# Decoupling the two spins with squares of Cholesky vectors: one C–H σ bond and one C–N σ bond of dimethylamine

Dimethylamine (C₂H₇N, SMILES CNC, with its heavy atoms numbered from the left). Bond lengths in Å: N–C3 1.45; C3–H9 1.10. We keep 4 electrons in 4 localized RHF/def2-SVP orbitals, and freeze the other 22. Filled in the mean field: 1 = σ(C3–H9), 2 = σ(N–C3). Empty: 3 = σ*(N–C3), 4 = σ*(C3–H9). The exchange integrals (pq|pq) listed below are rounded up, to keep the repulsion positive.

H = Σ h_pq E_pq + ½ Σ (pq|rs) (E_pq E_rs − δ_qr E_ps), where E_pq = a†_p↑ a_q↑ + a†_p↓ a_q↓. It is defined by these rounded integrals, in units of 10 millihartree, with h_pq = h_qp and (pq|rs) = (qp|rs) = (rs|pq). Any others are zero.
h11 = −212, h22 = −234, h33 = −136, h44 = −128, h12 = −12, h13 = 6, h14 = −17, h23 = 11, h24 = −4, h34 = 4
(11|11) = 69, (11|22) = 39, (11|33) = 42, (11|44) = 63, (22|22) = 76, (22|33) = 67, (22|44) = 41, (33|33) = 66, (33|44) = 44, (44|44) = 62
(12|12) = 2, (13|13) = 3, (14|14) = 16, (23|23) = 17, (24|24) = 2, (34|34) = 3
(11|12) = 1, (11|13) = −1, (11|23) = −9, (11|24) = 2, (11|34) = −1, (22|12) = 2, (22|13) = −3, (22|14) = 9, (22|23) = 5, (22|34) = −1, (33|12) = 1, (33|13) = −2, (33|14) = 10, (33|23) = 3, (44|12) = 1, (44|23) = −9, (44|24) = 2
(12|13) = −1, (12|14) = 1, (12|23) = −1, (12|24) = 1, (12|34) = −1, (13|14) = −1, (13|24) = −1, (13|34) = 2, (14|23) = −4, (14|34) = 1, (23|24) = −1, (23|34) = −1, (24|34) = −2

Proved bounds are rounded outwards, and the gaps between them come from the printed numbers. Means, estimates and other approximate numbers below are rounded one at a time, so a list of them can miss its exact total in the last digit, and one that shows as zero may just be small. The bounds and gains that are used to compare choices come from unrounded coefficients, so a proof with rounded ones can differ from them. Choices that are combined are tuned again together, so their gains do not simply add.

The aim is to bound the lowest energy E of 4 electrons from below. Every level has a state with two electrons of each spin. One spin then has 6 states, against 36 for both together. So the plan is to pay for the repulsion between opposite spins with squares, and to solve what is left for each spin exactly.

## A trial state

H is small enough to diagonalize numerically, so we use the ground state and its energy to choose a short trial state, allowing up to seven configurations and 26 determinants in all. For an upper bound, mix these configurations, where |02↑↓⟩ means a†_2↑ a†_2↓ a†_3↑ a†_4↓ acting on the vacuum, and so on:
φ1 = |2200⟩
φ2 = |0202⟩
φ3 = |2020⟩
φ4 = |↑↑↓↓⟩ − 2|↑↓↑↓⟩ + |↑↓↓↑⟩ + |↓↑↑↓⟩ − 2|↓↑↓↑⟩ + |↓↓↑↑⟩
φ5 = |0220⟩
φ6 = |0022⟩
φ7 = |02↑↓⟩ − |02↓↑⟩
The determinant |2200⟩ has the energy −2·212 − 2·234 + 69 + 76 + 4·39 − 2·2 = −595. By the Slater–Condon rules, the lower triangle of ⟨φi|H + 595|φj⟩ is
φ1: 0
φ2: 16, 169
φ3: 17, 0, 196
φ4: −24, −18, −18, 2340
φ5: 3, 3, 2, 6, 231
φ6: 0, 17, 16, −24, 2, 365
φ7: −2, 6, 0, 48, 6, 2, 366
Take ψ = 200 φ1 − 19 φ2 − 17 φ3 + 2 φ4 − 2 φ5 + 2 φ6 + φ7. Then ⟨ψ|H + 595|ψ⟩ = −129569 and ⟨ψ|ψ⟩ = 40708, so E ≤ −595 − 129569/40708 ≤ −598.18.

## The repulsion between the spins

For one spin, let δn1 be the occupation of orbital 1 less its value in φ1, let T12 = a†_1 a_2 + a†_2 a_1, and so on, and let X_pq be δn_p for p = q and T_pq for p < q. Then
H = −223 + H↑ + H↓ + C, with C = Σ (pq|rs) X_pq↑ X_rs↓.
Here H↑ has all the terms that act only on up electrons, along with the mean field of the down electrons in φ1, and likewise H↓. Eliminate δn4, since the δn add up to zero, and factorize C by Cholesky's method, each time taking the largest remaining diagonal element among the T that excite φ1. With the vectors rounded, and their weights lowered to keep the rest positive,
C = 16.9 L1↑ L1↓ + 14.9 L2↑ L2↓ + 2.9 L3↑ L3↓ + 1.5 L4↑ L4↓ + C′
L1 = T23 + 0.82 δn2 + 0.71 δn3 − 0.06 T12 − 0.24 T14 − 0.06 T24 − 0.06 T34
L2 = T14 + 0.82 δn2 + 0.86 δn3 + 0.05 T12 − 0.07 T13 − 0.02 T24 + 0.05 T34
L3 = T13 − 0.34 δn1 − 0.73 δn2 − 0.38 δn3 − 0.32 T12 + 0.01 T14 − 0.35 T24 + 0.7 T34
L4 = T24 − 0.22 δn1 − 1.06 δn2 − 0.89 δn3 + 0.4 T12 + 0.04 T14 + 0.01 T23 − 0.85 T34
Exact elimination shows that the matrix of C′ is positive too, so C′ is a sum of more such terms.

## The plain squares

The square (L↑ + L↓)² shows that L↑ L↓ ≥ −½ L↑² − ½ L↓². Using this for every term cancels the repulsion within each spin too, and leaves each spin the one-electron operator
F = −205 − 41 δn1 − 52.5 δn2 + 37.5 δn3 + 38.5 δn4 − 7.5 T12 − 0.5 T13 − 0.5 T14 + 0.5 T23 − T24 + T34
Its lowest eigenvalue, rounded down and checked in exact arithmetic, gives Onsager's bound, E ≥ −223 − 2·205.02 = −633.04, which is about 34.86 below the upper bound. In φ1, each T_ia from a filled to an empty orbital has ⟨T_ia²⟩ = 1, so these squares have the mean Σ (ia|ia) = 3 + 16 + 17 + 2 = 38.

## Squares that nearly vanish

Let A be the anti-Hermitian partner of L, with a†_i a_a − a†_a a_i in place of each such T_ia, and no other terms. Then L + A annihilates φ1. For any w > 0 and any y,
w |L↑ + y A↑ + L↓/4w|² = ½ L↑ L↓ + w |L↑ + y A↑|² + L↓²/16w,
where |B|² = B†B, and the same square with the spins exchanged pays for the other half. The plain square has w = ¼ and y = 0. With y near 1, a larger w lowers φ1 less, but lowers the state that L excites more. Suppose that L has the weight K, and that the state excited by its first T lies Δ above φ1 in F. If nothing else mattered, the best values would be w = √(Δ² + K²)/4K and y = Δ/√(Δ² + K²), and would raise the bound by K + Δ − √(Δ² + K²).

That estimate takes each vector alone, and ignores all other states and terms. The last column is what each really adds to those above it, with every w and y tuned (computed, not proved).

| vector | K | Δ | estimated w | estimated gain | computed gain |
| --- | --- | --- | --- | --- | --- |
| L1 | 16.9 | 90 | 1.4 | 15.33 | 15.92 |
| L2 | 14.9 | 79.5 | 1.4 | 13.52 | 12.63 |
| L3 | 2.9 | 78.5 | 6.8 | 2.85 | 2.95 |
| L4 | 1.5 | 91 | 15.2 | 1.49 | 1.32 |

Treat L1, L2, L3 and L4, and keep the plain squares for the rest. Each spin is then left with the matrix F − Σ K (w |L + y A|² + L²/16w − ½ L²). Rounding can spoil the best w and y, so for a proof we tune them three times, with different safety margins, and keep the best rounded set.
Tuning gives (w, y) = (1.07, 0.91) for L1, (w, y) = (1.02, 0.97) for L2, (w, y) = (1.65, 1.04) for L3 and (w, y) = (1.58, 0.99) for L4. With one spin's occupations written in a row, the diagonal elements of its matrix are then about
1100: −188.5, 1010: −170.8, 0110: −160.6, 1001: −144.2, 0101: −178.1, 0011: −181.9
Its lowest eigenvector has a weight of about 0.99 on the mean field, and its lowest eigenvalue is at least −188.63. So E ≥ −223 − 2·188.63 = −600.26.

The lower bound is at most 2.08 below the upper bound. Evaluating each nonnegative part in ψ shows where that slack lies.

| part | slack |
| --- | --- |
| the squares for L1 | 0.35 |
| the squares for L2 | 0.18 |
| the squares for L3 | 0.26 |
| the squares for L4 | 0.17 |
| the plain squares for the rest of C | 0.53 |
| each spin's matrix, above its lowest eigenvalue | 0.58 |
| rounding of the total and of the rows above | 0.01 |

We also tried measuring each X in the squares from a new centre, found by a numerical search. A proof with the new centres raises the bound by only about 0.12, so keep the simpler one.

## Result

So −600.26 ≤ E ≤ −598.18 is proved for this Hamiltonian. The window is 2.08 wide (about 21 millihartree), against the 3.18 by which the upper bound lies below the mean-field determinant. Diagonalizing in floating point gives E ≈ −598.25, which isn't part of the proof.

# The same method for one C–H σ bond and one C–N σ bond of dimethylamine with its N–C3 bond stretched to 2.40 Å

Dimethylamine (C₂H₇N, SMILES CNC, with its heavy atoms numbered from the left), with its N–C3 bond stretched from 1.45 to 2.40 Å. Bond lengths in Å: C3–H9 1.10. We keep 4 electrons in 4 localized RHF/def2-SVP orbitals, and freeze the other 22. Filled in the mean field: 1 = σ(C3–H9), 2 = σ(N–C3). Empty: 3 = σ*(N–C3), 4 = σ*(C3–H9). The exchange integrals (pq|pq) listed below are rounded up, to keep the repulsion positive.

H = Σ h_pq E_pq + ½ Σ (pq|rs) (E_pq E_rs − δ_qr E_ps), where E_pq = a†_p↑ a_q↑ + a†_p↓ a_q↓. It is defined by these rounded integrals, in units of 5 millihartree, with h_pq = h_qp and (pq|rs) = (qp|rs) = (rs|pq). Any others are zero.
h11 = −399, h22 = −291, h33 = −266, h44 = −225, h12 = −8, h13 = 6, h14 = −21, h23 = 37, h24 = −7, h34 = 9
(11|11) = 139, (11|22) = 63, (11|33) = 74, (11|44) = 126, (22|22) = 93, (22|33) = 93, (22|44) = 62, (33|33) = 101, (33|44) = 73, (44|44) = 125
(12|12) = 3, (13|13) = 5, (14|14) = 31, (23|23) = 36, (24|24) = 3, (34|34) = 4
(11|12) = −2, (11|13) = 1, (11|14) = 1, (11|23) = −25, (11|24) = 5, (22|12) = 4, (22|13) = −4, (22|14) = 11, (22|23) = 9, (22|24) = −1, (22|34) = −2, (33|12) = 3, (33|13) = −3, (33|14) = 16, (33|23) = 2, (33|24) = −1, (33|34) = −1, (44|12) = −2, (44|13) = 1, (44|14) = −1, (44|23) = −24, (44|24) = 4, (44|34) = 1
(12|13) = −3, (12|14) = 3, (12|23) = −1, (12|24) = 1, (12|34) = −2, (13|14) = −2, (13|24) = −2, (13|34) = 3, (14|23) = −8, (14|24) = −2, (14|34) = 1, (23|24) = −2, (23|34) = −2, (24|34) = −3

The aim is to bound the lowest energy E of 4 electrons from below. Every level has a state with two electrons of each spin. One spin then has 6 states, against 36 for both together.

## A trial state

H is small enough to diagonalize numerically, so we use the ground state and its energy to choose a short trial state, allowing up to seven configurations and 26 determinants in all. For an upper bound, mix these configurations, where |20↑↓⟩ means a†_1↑ a†_1↓ a†_3↑ a†_4↓ acting on the vacuum, and so on:
φ1 = |2200⟩
φ2 = |2020⟩
φ3 = |0202⟩
φ4 = |0022⟩
φ5 = |↑↑↓↓⟩ − 2|↑↓↑↓⟩ + |↑↓↓↑⟩ + |↓↑↑↓⟩ − 2|↓↑↓↑⟩ + |↓↓↑↑⟩
φ6 = |20↑↓⟩ − |20↓↑⟩
φ7 = |2↑↓0⟩ − |2↓↑0⟩
The determinant |2200⟩ has the energy −2·399 − 2·291 + 139 + 93 + 4·63 − 2·3 = −902. By the Slater–Condon rules, the lower triangle of ⟨φi|H + 902|φj⟩ is
φ1: 0
φ2: 36, 98
φ3: 31, 0, 330
φ4: 0, 31, 36, 430
φ5: −48, −36, −36, −48, 2892
φ6: −4, 20, 0, 4, 42, 386
φ7: −2, −16, 0, 0, 36, −6, 162
Take ψ = 100 φ1 − 33 φ2 − 9 φ3 + 3 φ4 + φ5 + 2 φ6 − 2 φ7. Then ⟨ψ|H + 902|ψ⟩ = −171372 and ⟨ψ|ψ⟩ = 11207, so E ≤ −902 − 171372/11207 ≤ −917.29.

## The repulsion between the spins

For one spin, let δn1 be the occupation of orbital 1 less its value in φ1, let T12 = a†_1 a_2 + a†_2 a_1, and so on, and let X_pq be δn_p for p = q and T_pq for p < q. Then
H = −358 + H↑ + H↓ + C, with C = Σ (pq|rs) X_pq↑ X_rs↓.
Eliminate δn4, since the δn add up to zero, and factorize C by Cholesky's method, each time taking the largest remaining diagonal element among the T that excite φ1. With the vectors rounded, and their weights lowered to keep the rest positive,
C = 33.4 L1↑ L1↓ + 28 L2↑ L2↓ + 4.7 L3↑ L3↓ + 1.7 L4↑ L4↓ + C′
L1 = T23 − 0.03 δn1 + 0.92 δn2 + 0.72 δn3 − 0.03 T12 − 0.22 T14 − 0.06 T24 − 0.06 T34
L2 = T14 + 0.06 δn1 + 0.64 δn2 + 0.76 δn3 + 0.09 T12 − 0.07 T13 − 0.02 T23 − 0.08 T24 + 0.02 T34
L3 = T13 + 0.02 δn1 − 0.77 δn2 − 0.52 δn3 − 0.58 T12 − 0.01 T14 − 0.01 T23 − 0.44 T24 + 0.62 T34
L4 = T24 + 0.62 δn1 − 1.85 δn2 − 1.64 δn3 − 0.03 T12 − 0.05 T13 − 0.12 T14 − 0.03 T23 − T34
Exact elimination shows that the matrix of C′ is positive too, so C′ is a sum of more such terms.

## The plain squares

The square (L↑ + L↓)² shows that L↑ L↓ ≥ −½ L↑² − ½ L↓². Using this for every term cancels the repulsion within each spin too, and leaves each spin the one-electron operator
F = −309.5 − 84 δn1 − 46.5 δn2 − 5 δn3 + 69.5 δn4 − 4 T12 + T13 + T14 + 2.5 T23 − T24 + 7 T34
Its lowest eigenvalue, rounded down and checked in exact arithmetic, gives Onsager's bound, E ≥ −358 − 2·309.69 = −977.38, which is about 60.09 below the upper bound. In φ1, each T_ia from a filled to an empty orbital has ⟨T_ia²⟩ = 1, so these squares have the mean Σ (ia|ia) = 5 + 31 + 36 + 3 = 75.

## Squares that nearly vanish

The last column is what each really adds to those above it, with every w and y tuned (computed, not proved).

| vector | K | Δ | estimated w | estimated gain | computed gain |
| --- | --- | --- | --- | --- | --- |
| L1 | 33.4 | 41.5 | 0.4 | 21.63 | 21.52 |
| L2 | 28 | 153.5 | 1.4 | 25.47 | 24.72 |
| L3 | 4.7 | 79 | 4.2 | 4.56 | 2.48 |
| L4 | 1.7 | 116 | 17.1 | 1.69 | 2.61 |

Treat L1, L2, L3 and L4, and keep the plain squares for the rest.
Tuning gives (w, y) = (0.35, 0.72) for L1, (w, y) = (1.14, 0.98) for L2, (w, y) = (0.59, 0.9) for L3 and (w, y) = (0.73, 1.37) for L4. With one spin's occupations written in a row, the diagonal elements of its matrix are then about
1100: −283.9, 1010: −280.7, 0110: −252.7, 1001: −212.8, 0101: −261.7, 0011: −269.9
Its lowest eigenvector has a weight of about 0.97 on the mean field, and its lowest eigenvalue is at least −284.06. So E ≥ −358 − 2·284.06 = −926.12.

The lower bound is at most 8.83 below the upper bound.

| part | slack |
| --- | --- |
| the squares for L1 | 0.90 |
| the squares for L2 | 0.52 |
| the squares for L3 | 1.51 |
| the squares for L4 | 0.98 |
| the plain squares for the rest of C | 3.87 |
| each spin's matrix, above its lowest eigenvalue | 1.04 |
| rounding of the total and of the rows above | 0.01 |

We also tried measuring each X in the squares from a new centre, found by a numerical search. A proof with the new centres raises the bound by only about 0.56, so keep the simpler one.

## Result

So −926.12 ≤ E ≤ −917.29 is proved for this Hamiltonian. The window is 8.83 wide (about 44 millihartree), against the 15.29 by which the upper bound lies below the mean-field determinant. Diagonalizing in floating point gives E ≈ −917.56, which isn't part of the proof.

# The same method for one C–H σ bond and one C–N σ bond of dimethylamine with its N–C3 bond stretched to 3.55 Å

Dimethylamine (C₂H₇N, SMILES CNC, with its heavy atoms numbered from the left), with its N–C3 bond stretched from 1.45 to 3.55 Å. Bond lengths in Å: C3–H9 1.10. We keep 4 electrons in 4 localized RHF/def2-SVP orbitals, and freeze the other 22. Filled in the mean field: 1 = σ(C3–H9), 2 = σ(N–C3). Empty: 3 = σ*(N–C3), 4 = σ*(C3–H9). The exchange integrals (pq|pq) listed below are rounded up, to keep the repulsion positive.

H = Σ h_pq E_pq + ½ Σ (pq|rs) (E_pq E_rs − δ_qr E_ps), where E_pq = a†_p↑ a_q↑ + a†_p↓ a_q↓. It is defined by these rounded integrals, in units of 5 millihartree, with h_pq = h_qp and (pq|rs) = (qp|rs) = (rs|pq). Any others are zero.
h11 = −384, h22 = −232, h33 = −234, h44 = −210, h12 = −2, h13 = 2, h14 = −18, h23 = 50, h24 = −7, h34 = 7
(11|11) = 139, (11|22) = 56, (11|33) = 64, (11|44) = 126, (22|22) = 73, (22|33) = 77, (22|44) = 55, (33|33) = 85, (33|44) = 63, (44|44) = 125
(12|12) = 4, (13|13) = 5, (14|14) = 31, (23|23) = 41, (24|24) = 3, (34|34) = 4
(11|12) = −2, (11|13) = 2, (11|14) = 1, (11|23) = −30, (11|24) = 6, (22|12) = 3, (22|13) = −2, (22|14) = 9, (22|23) = 7, (22|24) = −1, (22|34) = −1, (33|12) = 2, (33|13) = −2, (33|14) = 13, (33|23) = 4, (33|24) = −1, (44|12) = −2, (44|13) = 2, (44|14) = −2, (44|23) = −30, (44|24) = 5, (44|34) = 1
(12|13) = −4, (12|14) = 3, (12|23) = −1, (12|24) = 1, (12|34) = −2, (13|14) = −2, (13|23) = 1, (13|24) = −2, (13|34) = 3, (14|23) = −9, (14|24) = −2, (14|34) = 2, (23|24) = −2, (23|34) = −2, (24|34) = −2

The aim is to bound the lowest energy E of 4 electrons from below. Every level has a state with two electrons of each spin. One spin then has 6 states, against 36 for both together.

## A trial state

H is small enough to diagonalize numerically, so we use the ground state and its energy to choose a short trial state, allowing up to seven configurations and 26 determinants in all. For an upper bound, mix these configurations, where |20↑↓⟩ means a†_1↑ a†_1↓ a†_3↑ a†_4↓ acting on the vacuum, and so on:
φ1 = |2200⟩
φ2 = |2020⟩
φ3 = |0202⟩
φ4 = |0022⟩
φ5 = |20↑↓⟩ − |20↓↑⟩
φ6 = |↑↓↑↓⟩ − |↑↓↓↑⟩ − |↓↑↑↓⟩ + |↓↑↓↑⟩
φ7 = |2↑↓0⟩ − |2↓↑0⟩
The determinant |2200⟩ has the energy −2·384 − 2·232 + 139 + 73 + 4·56 − 2·4 = −804. By the Slater–Condon rules, the lower triangle of ⟨φi|H + 804|φj⟩ is
φ1: 0
φ2: 41, 38
φ3: 31, 0, 332
φ4: 0, 31, 41, 370
φ5: −4, 18, 0, 4, 284
φ6: 22, 10, 10, 22, −14, 612
φ7: 2, −4, 0, 0, −2, −12, 116
Take ψ = 50 φ1 − 32 φ2 − 5 φ3 + 3 φ4 + 2 φ5 − φ6 − φ7. Then ⟨ψ|H + 804|ψ⟩ = −106540 and ⟨ψ|ψ⟩ = 3572, so E ≤ −804 − 106540/3572 ≤ −833.82.

## The repulsion between the spins

For one spin, let δn1 be the occupation of orbital 1 less its value in φ1, let T12 = a†_1 a_2 + a†_2 a_1, and so on, and let X_pq be δn_p for p = q and T_pq for p < q. Then
H = −324 + H↑ + H↓ + C, with C = Σ (pq|rs) X_pq↑ X_rs↓.
Eliminate δn4, since the δn add up to zero, and factorize C by Cholesky's method, each time taking the largest remaining diagonal element among the T that excite φ1. With the vectors rounded, and their weights lowered to keep the rest positive,
C = 40.7 L1↑ L1↓ + 28.6 L2↑ L2↓ + 4.8 L3↑ L3↓ + 1.8 L4↑ L4↓ + C′
L1 = T23 + 0.9 δn2 + 0.83 δn3 − 0.02 T12 + 0.02 T13 − 0.22 T14 − 0.05 T24 − 0.05 T34
L2 = T14 + 0.1 δn1 + 0.66 δn2 + 0.77 δn3 + 0.1 T12 − 0.06 T13 − 0.08 T24 + 0.05 T34
L3 = T13 + 0.04 δn1 − 0.74 δn2 − 0.69 δn3 − 0.78 T12 − 0.02 T14 + 0.04 T23 − 0.43 T24 + 0.64 T34
L4 = T24 + 0.72 δn1 − 2.29 δn2 − 2.17 δn3 − 0.23 T12 − 0.02 T13 − 0.11 T14 + 0.06 T23 − 0.36 T34
Exact elimination shows that the matrix of C′ is positive too, so C′ is a sum of more such terms.

## The plain squares

The square (L↑ + L↓)² shows that L↑ L↓ ≥ −½ L↑² − ½ L↓². Using this for every term cancels the repulsion within each spin too, and leaves each spin the one-electron operator
F = −280 − 83.5 δn1 − 34.5 δn2 − 19.5 δn3 + 70.5 δn4 + 1.5 T13 + 0.5 T14 + 1.5 T23 + 0.5 T24 + 6.5 T34
Its lowest eigenvalue, rounded down and checked in exact arithmetic, gives Onsager's bound, E ≥ −324 − 2·280.19 = −884.38, which is about 50.56 below the upper bound. In φ1, each T_ia from a filled to an empty orbital has ⟨T_ia²⟩ = 1, so these squares have the mean Σ (ia|ia) = 5 + 31 + 41 + 3 = 80.

## Squares that nearly vanish

The last column is what each really adds to those above it, with every w and y tuned (computed, not proved).

| vector | K | Δ | estimated w | estimated gain | computed gain |
| --- | --- | --- | --- | --- | --- |
| L1 | 40.7 | 15 | 0.3 | 12.32 | 10.53 |
| L2 | 28.6 | 154 | 1.4 | 25.97 | 24.46 |
| L3 | 4.8 | 64 | 3.3 | 4.62 | 0.72 |
| L4 | 1.8 | 105 | 14.6 | 1.78 | 2.06 |

Treat L1, L2, L3 and L4, and keep the plain squares for the rest.
Tuning gives (w, y) = (0.26, 0.25) for L1, (w, y) = (1.05, 0.98) for L2, (w, y) = (0.36, 0.55) for L3 and (w, y) = (1.47, 1.41) for L4. With one spin's occupations written in a row, the diagonal elements of its matrix are then about
1100: −260.6, 1010: −259.2, 0110: −242.1, 1001: −207.4, 0101: −228.8, 0011: −242.0
Its lowest eigenvector has a weight of about 0.01 on the mean field, and its lowest eigenvalue is at least −261.38. So E ≥ −324 − 2·261.38 = −846.76.

The lower bound is at most 12.94 below the upper bound.

| part | slack |
| --- | --- |
| the squares for L1 | 1.76 |
| the squares for L2 | 0.88 |
| the squares for L3 | 3.13 |
| the squares for L4 | 1.44 |
| the plain squares for the rest of C | 3.29 |
| each spin's matrix, above its lowest eigenvalue | 2.43 |
| rounding of the total and of the rows above | 0.01 |

## Recentring

Each spin can now move away from the mean field without paying for the repulsion between the two spins' displacements. To make it pay, measure each X from a new centre x. Then
C = Σ (pq|rs) [(X↑ − x)_pq (X↓ − x)_rs + x_pq (X↑ + X↓ − x)_rs].
Treat the first term as before, with the same A, and give each spin its own linear term and half of the constant. The best centres are the means of the X in the lowest state, or mixture of states, that results.

In the present eigenvector, the largest means are about −0.93 for δn2, 0.95 for δn3 and 0.47 for T12. A numerical search leads to the centres −0.01 for δn1, −0.37 for δn2, 0.37 for δn3, 0.01 for δn4, 0.08 for T12, 0.04 for T13, −0.03 for T14, −0.01 for T23, −0.01 for T24 and −0.09 for T34.
Tuning gives (w, y) = (0.26, 0.3) for L1, (w, y) = (1.07, 0.99) for L2, (w, y) = (0.44, 1.05) for L3 and (w, y) = (0.46, 0.82) for L4. With one spin's occupations written in a row, the diagonal elements of its matrix are then about
1100: −259.3, 1010: −258.3, 0110: −233.8, 1001: −184.3, 0101: −230.7, 0011: −236.7
Its lowest eigenvector has a weight of about 0.05 on the mean field, and its lowest eigenvalue is at least −259.59. So E ≥ −324 − 2·259.59 = −843.18.

The lower bound is at most 9.36 below the upper bound.

| part | slack |
| --- | --- |
| the squares for L1 | 1.33 |
| the squares for L2 | 0.83 |
| the squares for L3 | 2.51 |
| the squares for L4 | 0.65 |
| the plain squares for the rest of C | 2.74 |
| each spin's matrix, above its lowest eigenvalue | 1.30 |

## Result

So −843.18 ≤ E ≤ −833.82 is proved for this Hamiltonian. The window is 9.36 wide (about 47 millihartree), against the 29.82 by which the upper bound lies below the mean-field determinant. Diagonalizing in floating point gives E ≈ −834.06, which isn't part of the proof.